7 repelling beads joined by 11 springs

Classical beads a to g move in three dimensions. Each of the springs ab, ac, af, bc, be, cd, cf, cg, de, ef, eg has the energy r²/2, and each of the 21 pairs of beads adds −ln r, r being their distance. Springs can cross. Enclose the lowest energy E₀.

Bounds are rounded outwards (lower ones down, upper ones up), the best c down, and energies in other dimensions up. Unless stated otherwise, gaps come from the printed bounds.

For any w > 0, −ln r ≥ m(w) − wr²/2 with m = (1 + ln w)/2, and equality at w = 1/r². Giving each pair a weight w leaves Σ m(w) plus a quadratic form in the positions, with the matrix Ω = L − L(w), where L is the springs' graph Laplacian and L(w) that of the weights. So Ω ⪰ 0 proves E₀ ≥ Σ m(w).

Equal weights. The degrees are 3, 3, 5, 2, 4, 3, 2, and det(λ − L) = λ(λ − 2)(λ − 3)(λ − 5)(λ³ − 12λ² + 42λ − 42). Its lowest nonzero root, 1.7382, must cover the eigenvalue 7w of L(w), so w = 0.2483 (rounded down) and E₀ ≥ −4.13.

Paths. There are 11, 10 pairs at graph distances D = 1, 2. Try w = c/D². By Cauchy–Schwarz a pair's r² is at most D times the sum of r² along a shortest path, so it loads each spring there by c/D, shared equally among such paths. The loads, divided by c, are
cd cg: 1 + (11/4)/2 = 2.375
be ef: 1 + (25/12)/2 = 2.0417
ac: 1 + 2/2 = 2
de eg: 1 + (7/4)/2 = 1.875
bc cf: 1 + (19/12)/2 = 1.7917
ab af: 1 + (5/6)/2 = 1.4167
Loads up to 1 keep Ω ⪰ 0, so c ≈ 0.4211. The unrounded c gives m ≈ 0.0675, −0.6256 and E₀ ≥ −5.52. Testing Ω directly allows c = 0.5692, for −2.35.

Free weights. E is convex in the Gram matrix of the beads, so its minimum in 6 dimensions is easy to find, and its unrounded distances give the best w, here rounded down.
pairs | D | r | w | m | r in 3D
ab af | 1 | 1.184 | 0.713 | 0.330863 | 1.16
ac | 1 | 1.393 | 0.515 | 0.168206 | 1.42
bc cf | 1 | 1.187 | 0.71 | 0.328755 | 1.19
be ef | 1 | 1.543 | 0.42 | 0.066250 | 1.54
cd cg | 1 | 1.615 | 0.383 | 0.020140 | 1.61
de eg | 1 | 1.317 | 0.576 | 0.224176 | 1.32
ad ag | 2 | 2.827 | 0.125 | −0.539721 | 2.87
ae | 2 | 2.165 | 0.213 | −0.273232 | 2.19
bd bg df fg | 2 | 2.309 | 0.187 | −0.338323 | 2.04–2.62
bf | 2 | 1.600 | 0.39 | 0.029196 | 1.52
ce | 2 | 1.108 | 0.815 | 0.397716 | 1.11
dg | 2 | 1.925 | 0.269 | −0.156522 | 1.81
Ω has the diagonal 0.596, 0.393, 1.484, 0.273, 0.98, 0.393, 0.273, and exact elimination finds only the positive pivots 0.596, 0.255, 0.01, 0.003, 0.005, 0.002. So E₀ ≥ −0.328. Weights of 14 digits (<0.01 s) give −0.313, and with the best of 150 descents in 3D,
−0.313 ≤ E₀ ≤ −0.238.

Relative to the spring energy, which the virial theorem fixes at 10.5, the gap is 37% with equal weights, 50% with paths, 20% with the best c and 0.71% with free weights. The relaxed optimum spans 4 dimensions (numerically), with Σx² = 6.34, 1.85, 1.28, 0.595 along its principal axes. The trial has Σx² = 6.73, 2.78, 0.646. Of the gap, from unrounded values, 1.1% is the quadratic form Ω, and the tangents lose 98.9%, led by the rows of bd (87.9%), dg (5.2%) and bf (3.6%). The best energies found in 1D (2.512) and in 2D (−0.049) obey the same bound.